A ground-state mean from energy bounds: the transverse-field Ising model on a graph of five sites and six bonds

Each site has a spin ½ with Pauli matrices X, Y, Z, and a string is a product of these. Enclose ⟨O⟩ in any ground state, for
  (a) H = −Z₁Z₂ − 3Z₁Z₃ − 3Z₂Z₃ − Z₂Z₄ − 3Z₃Z₄ − Z₃Z₅ − 2X₁ − X₂ − 2X₃ − 2X₄ − 2X₅
    O = X₁ + X₂ + X₃ + X₄ + X₅
  (b) H = Z₁Z₂ + Z₁Z₃ + Z₂Z₃ + Z₂Z₄ + Z₃Z₄ + Z₃Z₅ − 5X₁ − 5X₂ − 5X₃ − 5X₄ − 5X₅
    O = −Z₁Z₂ − Z₁Z₃ − Z₂Z₃ − Z₂Z₄ − Z₃Z₄ − Z₃Z₅

Bounds are rounded outwards (lower ones down, upper ones up). Percentages come from the rounded numbers as printed.

(a) For an upper bound, take these blocks side by side (unnormalized, with Z = 1 on ↑):
  |↑⟩ + 4|↓⟩ on site 1, with ⟨X₁⟩ = 8/17, ⟨Z₁⟩ = −15/17
  |↑↓⟩ + |↓↑⟩ + 7|↓↓⟩ on sites 2 and 3, with ⟨X₂⟩ = ⟨X₃⟩ = 14/51, ⟨Z₂⟩ = ⟨Z₃⟩ = −49/51, ⟨Z₂Z₃⟩ = 47/51
  |↑⟩ + 4|↓⟩ on site 4, with ⟨X₄⟩ = 8/17, ⟨Z₄⟩ = −15/17
  2|↑⟩ + 3|↓⟩ on site 5, with ⟨X₅⟩ = 12/13, ⟨Z₅⟩ = −5/13
A term's mean is the product of its parts' means in the blocks. This gives ⟨H⟩ = −(−15/17)·(−49/51) − 3·(−15/17)·(−49/51) − 3·(47/51) − (−49/51)·(−15/17) − 3·(−49/51)·(−15/17) − (−49/51)·(−5/13) − 2·(8/17) − 14/51 − 2·(14/51) − 2·(8/17) − 2·(12/13) ≤ −14.4682.

If K = H + λO has ⟨K⟩ ≥ L in every state, then in a ground state λ⟨O⟩ is at least L minus the trial energy.

For λ = 1, K = −Z₁Z₂ − 3Z₁Z₃ − 3Z₂Z₃ − Z₂Z₄ − 3Z₃Z₄ − Z₃Z₅ − X₁ − X₃ − X₄ − X₅. On any set of mutually anticommuting strings P, Σ⟨P⟩² ≤ 1, because the operator Σ⟨P⟩P has the mean Σ⟨P⟩² and squares to that same number. These inequalities can be added with weights. The weighted sets
  2 × {Z₁Z₂, X₁}
  5 × {Z₁Z₃, X₁}
  1 × {Z₁Z₃, X₃}
  6 × {Z₂Z₃, X₃}
  2 × {Z₂Z₄, X₄}
  1 × {Z₃Z₄, X₃}
  5 × {Z₃Z₄, X₄}
  3 × {Z₃Z₅, X₅}
add up to 2⟨Z₁Z₂⟩² + 6⟨Z₁Z₃⟩² + 6⟨Z₂Z₃⟩² + 2⟨Z₂Z₄⟩² + 6⟨Z₃Z₄⟩² + 3⟨Z₃Z₅⟩² + 7⟨X₁⟩² + 8⟨X₃⟩² + 7⟨X₄⟩² + 3⟨X₅⟩² ≤ 25. By Cauchy–Schwarz, with each squared coupling divided by its coefficient in that sum,
  ⟨K⟩² ≤ 25·(1/2 + 9/6 + 9/6 + 1/2 + 9/6 + 1/3 + 1/7 + 1/8 + 1/7 + 1/3) = 27625/168,
so ⟨O⟩ ≥ (−√(27625/168) + 14.4682) ≥ 1.644.

For λ = −2, K = −Z₁Z₂ − 3Z₁Z₃ − 3Z₂Z₃ − Z₂Z₄ − 3Z₃Z₄ − Z₃Z₅ − 4X₁ − 3X₂ − 4X₃ − 4X₄ − 4X₅. The weighted sets
  2 × {Z₁Z₂, X₁}
  3 × {Z₁Z₃, X₁}
  2 × {Z₁Z₃, X₃}
  4 × {Z₂Z₃, X₂}
  1 × {Z₂Z₃, X₃}
  2 × {Z₂Z₄, X₄}
  2 × {Z₃Z₄, X₃}
  3 × {Z₃Z₄, X₄}
  4 × {Z₃Z₅, X₅}
add up to 2⟨Z₁Z₂⟩² + 5⟨Z₁Z₃⟩² + 5⟨Z₂Z₃⟩² + 2⟨Z₂Z₄⟩² + 5⟨Z₃Z₄⟩² + 4⟨Z₃Z₅⟩² + 5⟨X₁⟩² + 4⟨X₂⟩² + 5⟨X₃⟩² + 5⟨X₄⟩² + 4⟨X₅⟩² ≤ 23. By Cauchy–Schwarz,
  ⟨K⟩² ≤ 23·(1/2 + 9/5 + 9/5 + 1/2 + 9/5 + 1/4 + 16/5 + 9/4 + 16/5 + 16/5 + 16/4) = 1035/2,
so ⟨O⟩ ≤ (√(1035/2) − 14.4682)/2 ≤ 4.141.

Hence 1.644 ≤ ⟨O⟩ ≤ 4.141, which is 25% of [−5, 5]. Numerically (uncertified) ⟨O⟩ ≈ 2.492.

(b) For an upper bound, take these blocks side by side:
  |↑⟩ + |↓⟩ on site 1, with ⟨X₁⟩ = 1, ⟨Z₁⟩ = 0
  4|↑↑↑⟩ + 5|↑↑↓⟩ + 5|↑↓↑⟩ + 5|↑↓↓⟩ + 5|↓↑↑⟩ + 5|↓↑↓⟩ + 5|↓↓↑⟩ + 4|↓↓↓⟩ on sites 2, 3 and 4, with ⟨X₂⟩ = ⟨X₃⟩ = ⟨X₄⟩ = 90/91, ⟨Z₂⟩ = ⟨Z₃⟩ = 0, ⟨Z₂Z₃⟩ = ⟨Z₂Z₄⟩ = ⟨Z₃Z₄⟩ = −9/91
  |↑⟩ + |↓⟩ on site 5, with ⟨X₅⟩ = 1, ⟨Z₅⟩ = 0
This gives ⟨H⟩ = −9/91 − 9/91 − 9/91 − 5 − 5·(90/91) − 5·(90/91) − 5·(90/91) − 5 = −2287/91 ≤ −25.1318.

For λ = 1, K = −5X₁ − 5X₂ − 5X₃ − 5X₄ − 5X₅. The weighted sets
  1 × {X₁}
  1 × {X₂}
  1 × {X₃}
  1 × {X₄}
  1 × {X₅}
add up to ⟨X₁⟩² + ⟨X₂⟩² + ⟨X₃⟩² + ⟨X₄⟩² + ⟨X₅⟩² ≤ 5. By Cauchy–Schwarz,
  ⟨K⟩² ≤ 5·(25 + 25 + 25 + 25 + 25) = 625,
so ⟨O⟩ ≥ (−√625 + 25.1318) ≥ 0.131.

For λ = −1, K = 2Z₁Z₂ + 2Z₁Z₃ + 2Z₂Z₃ + 2Z₂Z₄ + 2Z₃Z₄ + 2Z₃Z₅ − 5X₁ − 5X₂ − 5X₃ − 5X₄ − 5X₅. The weighted sets
  4 × {Z₁Z₂, X₁}
  1 × {Z₁Z₃, X₁}
  3 × {Z₁Z₃, X₃}
  4 × {Z₂Z₃, X₂}
  1 × {Z₂Z₄, X₂}
  3 × {Z₂Z₄, X₄}
  2 × {Z₃Z₄, X₃}
  2 × {Z₃Z₄, X₄}
  5 × {Z₃Z₅, X₅}
add up to 4⟨Z₁Z₂⟩² + 4⟨Z₁Z₃⟩² + 4⟨Z₂Z₃⟩² + 4⟨Z₂Z₄⟩² + 4⟨Z₃Z₄⟩² + 5⟨Z₃Z₅⟩² + 5⟨X₁⟩² + 5⟨X₂⟩² + 5⟨X₃⟩² + 5⟨X₄⟩² + 5⟨X₅⟩² ≤ 25. By Cauchy–Schwarz,
  ⟨K⟩² ≤ 25·(4/4 + 4/4 + 4/4 + 4/4 + 4/4 + 4/5 + 25/5 + 25/5 + 25/5 + 25/5 + 25/5) = 770,
so ⟨O⟩ ≤ (√770 − 25.1318) ≤ 2.618.

Hence 0.131 ≤ ⟨O⟩ ≤ 2.618, which is 21% of [−6, 6]. Numerically ⟨O⟩ ≈ 0.526.